Which solvable potential comes closest to a well behind a barrier?

In the continuum in three dimensions, H = −∇² + V(r) (ħ = 1, mass ½), with V(r) = 4(r² − 2)e^(−r²/2). With n radial nodes, bound the level (n = 0, ℓ = 0) by pointwise comparison with solvable potentials. Errors, in brackets, are relative to the binding energy.

Bounds are rounded outwards (lower ones down, upper ones up). Errors and the gap come from the printed numbers.

Let U be V plus the centrifugal term. If U − W ≥ c everywhere, min–max puts each level above c plus W's level, and U − W ≤ c puts it below. Each c is proved in interval arithmetic, for rounded parameters. Only some of the forms tried are listed. On each side the last is the best, leaving aside any that barely improves on a simpler one. Errors are measured from the middle of the node count's interval.

For n = 0, ℓ = 0, U = 4(r² − 2)e^(−r²/2), and a validated node count gives −1.1181 < E < −1.1180.
- The Pöschl–Teller form, W = α²s(s − 1)/sinh²(αr) − α²b(b + 1) sech²(αr), has the level −α²(b − s − 2n)² if b > s + 2n. With α = 1.2, s = 1 and b = 2.04: W = −8.930304 sech²(1.2r) and U − W ≥ 0, tightest at r ≈ 0.71 and ∞. Adding −(1.2·1.04)² ≈ −1.558 gives E ≥ −1.56 (40%).
- The oscillator form, W = s(s − 1)/r² + b²r², has the level b(4n + 2s + 1). With s = 1 and b = 2.15: W = 4.6225r² and U − W ≤ −6.9, tightest at r ≈ 0.84. Adding 2.15·3 ≈ 6.450 gives E ≤ −0.45 (60%).
- Pöschl–Teller, with α = 0.88, s = 1.01 and b = 3.39: W = 0.00782144/sinh²(0.88r) − 11.52469824 sech²(0.88r) and U − W ≤ 3.3538, tightest at r ≈ 0.37 and 1.1. Adding −(0.88·2.38)² ≈ −4.3865 gives E ≤ −1.032 (7.7%).
- From above, the search found no gain from moving s away from 1 in the oscillator form.
The gap is 47%. This is how far the two best curves lie from U:
r | 0.22 | 0.46 | 0.82 | 1.3 | 2.1
probability inside r | 2% | 15% | 50% | 84% | 98%
Pöschl–Teller, below | 0.716 | 0.244 | 0.048 | 0.914 | 1.291
Pöschl–Teller, above | 0.076 | 0.010 | 0.036 | 0.035 | 1.202